A one-dimensional cluster ABCD with contact forces

The real line holds one particle A of mass 9, one particle B of mass 1, one particle C of mass 1 and a fixed centre D. H = Σpᵢ²/2mᵢ + Σgᵢⱼδ(xᵢ − xⱼ) over six pairs (ħ = 1), where g(AB) = −1, g(AC) = −2, g(AD) = −4, g(BC) = −1, g(BD) = 1 and g(CD) = 1. Is ABCD stable, and where is the bottom E of its spectrum?

Decimal bounds, including those on the margin of stability, are rounded outwards (lower ones down, upper ones up). Percentages come from the printed bounds.

A pair of reduced mass μ has the cusp exp(−κ|x|), with κ = −μg: κ(AB) = 1 × 9/10 = 9/10, κ(AC) = 2 × 9/10 = 9/5, κ(AD) = 4 × 9 = 36, κ(BC) = 1 × 1/2 = 1/2, κ(BD) = −1 × 1 = −1 and κ(CD) = −1 × 1 = −1. So AB is bound at −½ × 9/10 × 1 = −9/20, AC is bound at −½ × 9/5 × 2 = −9/5, AD is bound at −½ × 36 × 4 = −72 and BC is bound at −½ × 1/2 × 1 = −1/4.

Share each particle's kinetic energy equally among its attractive pairs (three for A, two for B, two for C), which then have reduced masses μ(AB) = 54/29, μ(AC) = 54/29, μ(AD) = 27 and μ(BC) = 1. Dropping the BD and CD repulsion leaves E ≥ −Σμg²/2 = −12827/58 ≥ −221.1552.

Barta: E is at least the least Hψ/ψ of any positive ψ. The product ψ of the six cusps cancels every δ, and decays in each gap at the rate a = Σκ of the pairs spanning it. With vᵢ = −∂ᵢ ln ψ/mᵢ, the twelve orderings up to reflection have
ordering | a | v | Hψ/ψ = −Σ½mv² | probability, rounded to sum to 1
ABCD | 387/10, 373/10, 34 | −43/10, 7/5, 33/10, 0 | −8963/100 | 0.0001
ABDC | 387/10, 373/10, 13/10 | −43/10, 7/5, 0, 13/10 | −8503/100 | 0.0014
ACBD | 387/10, 182/5, 34 | −43/10, 23/10, 12/5, 0 | −8873/100 | 0.0001
ACDB | 387/10, 182/5, 2/5 | −43/10, 23/10, 0, 2/5 | −8593/100 | 0.0048
ADBC | 387/10, 7/10, 13/10 | −43/10, 0, −3/5, 13/10 | −8423/100 | 0.0773
ADCB | 387/10, 7/10, 2/5 | −43/10, 0, 3/10, 2/5 | −8333/100 | 0.2512
BACD | 2/5, 373/10, 34 | −2/5, −41/10, 33/10, 0 | −8117/100 | 0.0054
BADC | 2/5, 373/10, 13/10 | −2/5, −41/10, 0, 13/10 | −7657/100 | 0.1403
BCAD | 2/5, 7/10, 34 | −2/5, −3/10, −37/10, 0 | −6173/100 | 0.2859
BDAC | 2/5, 182/5, 13/10 | −2/5, 0, 39/10, 13/10 | −6937/100 | 0.1438
CABD | 13/10, 182/5, 34 | −13/10, −39/10, 12/5, 0 | −7217/100 | 0.0017
CBAD | 13/10, 7/10, 34 | −13/10, 3/5, −37/10, 0 | −6263/100 | 0.0880
The least value, in ABCD, proves E ≥ −8963/100 = −89.6300. The probabilities go as 1/Πa, and averaging with their unrounded values gives E ≤ −72.4313.

The v need not be a gradient. Squaring ∂ᵢ + mᵢvᵢ proves E ≥ −max Σ½mv² whenever the separation speeds of two neighbours, before and after their exchange, add up to at least −2g: 2 for AB, 4 for AC, 8 for AD, 2 for BC, −2 for BD and −2 for CD. The centre D keeps v = 0. The optimum rounds to this, with v reversed and negated in mirror images.
ordering | v | Σ½mv²
ABCD | −3.83, 1.46, 3.4, 0 | 72.85585
ABDC | −3.96, 1.56, 0, 1.4 | 72.764
ACBD | −3.85, 2.46, 2.52, 0 | 72.90225
ACDB | −3.92, 2.73, 0, 0.52 | 73.01045
ADBC | −4, 0, −0.44, 1.26 | 72.8906
ADCB | −4, 0, 0.73, 1.03 | 72.7969
BACD | −0.59, −3.88, 3.21, 0 | 73.0709
BADC | −0.48, −4, 0, 1.21 | 72.84725
BCAD | −1.15, −0.91, −4, 0 | 73.0753
BDAC | −0.5, 0, 4, 1.35 | 73.03625
CABD | −1.59, −3.9, 2.5, 0 | 72.83405
CBAD | −1.36, 0.4, −4, 0 | 73.0048
In BADC, for instance, BA has −3.52 + 5.52 = 2 with ABDC, AD has 4 + 4 = 8 with BDAC and DC has 1.21 − 3.21 = −2 with BACD. Hence E ≥ −73.0753.

For an upper bound, let the rate in a gap depend freely on the two groups that it separates: a = 36.8 for A–BCD, 0.68 for B–ACD, 1.3 for C–ABD, 36.5 for D–ABC, 37.2 for AB–CD, 36.8 for AC–BD and 1.2 for AD–BC.
ordering | probability, rounded to sum to 1 | v | Σ½mv² | contacts Σga
ABCD | 0.0001 | −184/45, −0.4, 0.7, 0 | 75.56 | −36.8 − 37.2 + 36.5 = −37.5
ABDC | 0.0034 | −184/45, −0.4, 0, 1.3 | 76.16 | −36.8 + 37.2 + 1.3 = 1.7
ACBD | 0.0001 | −184/45, 0, 0.3, 0 | 75.28 | −73.6 − 36.8 + 36.5 = −73.9
ACDB | 0.0065 | −184/45, 0, 0, 0.68 | 75.47 | −73.6 + 36.8 + 0.68 = −36.12
ADBC | 0.1047 | −184/45, 0, −0.1, 1.3 | 76.09 | −147.2 + 1.2 − 1.3 = −147.3
ADCB | 0.2002 | −184/45, 0, 0.52, 0.68 | 75.60 | −147.2 + 1.2 − 0.68 = −146.68
BACD | 0.0065 | −0.68, −913/225, 0.7, 0 | 74.57 | −0.68 − 74.4 + 36.5 = −38.58
BADC | 0.1828 | −0.68, −913/225, 0, 1.3 | 75.17 | −0.68 − 148.8 + 1.3 = −148.18
BCAD | 0.2018 | −0.68, −0.52, −353/90, 0 | 69.59 | −0.68 − 2.4 − 146 = −149.08
BDAC | 0.1848 | −0.68, 0, 71/18, 1.3 | 71.09 | 0.68 − 147.2 − 2.6 = −149.12
CABD | 0.0035 | −1.3, −71/18, 0.3, 0 | 70.90 | −2.6 − 36.8 + 36.5 = −2.9
CBAD | 0.1056 | −1.3, 0.1, −353/90, 0 | 70.08 | −1.3 − 1.2 − 146 = −148.5
The unrounded entries give E ≤ −72.7806, and sums of 3, 8 and 24 such functions give −72.8064, −72.8359 and −72.8555 (1.0 s).

Against E ≤ −72.8555, relative gaps are 204% for shared kinetic energy, 23% for Barta and 0.12% for the unrounded v, whose bound is −72.9406 (30 ms). Dropping the BD repulsion lowers that to −73.758. Dropping the CD repulsion lowers that to −74.439. Uncertified, the optimum's multipliers (and the trial state) give probability 0.221 (0.200) to BADC, 0.216 (0.198) to BDAC and 0.151 (0.196) to ADCB, the trial state's three likeliest orderings, while ⟨δ⟩ is 0.45 (0.49) for AB, 1.18 (1.07) for AC, 35.98 (35.98) for AD, 0.65 (0.56) for BC, 0.43 (0.47) for BD and 1.08 (1.01) for CD.

The same bound on the fragments gives thresholds of at least −72.5577 for B + ACD, −289/4 for AD + BC, at least −72.0005 for C + ABD, at least −3.0715 for D + ABC, −9/5 for AC + BD, −9/20 for AB + CD and at least −0.2500 for A + BCD. So ABCD is stable, by at least 0.2978, or about 0.41% of |E|.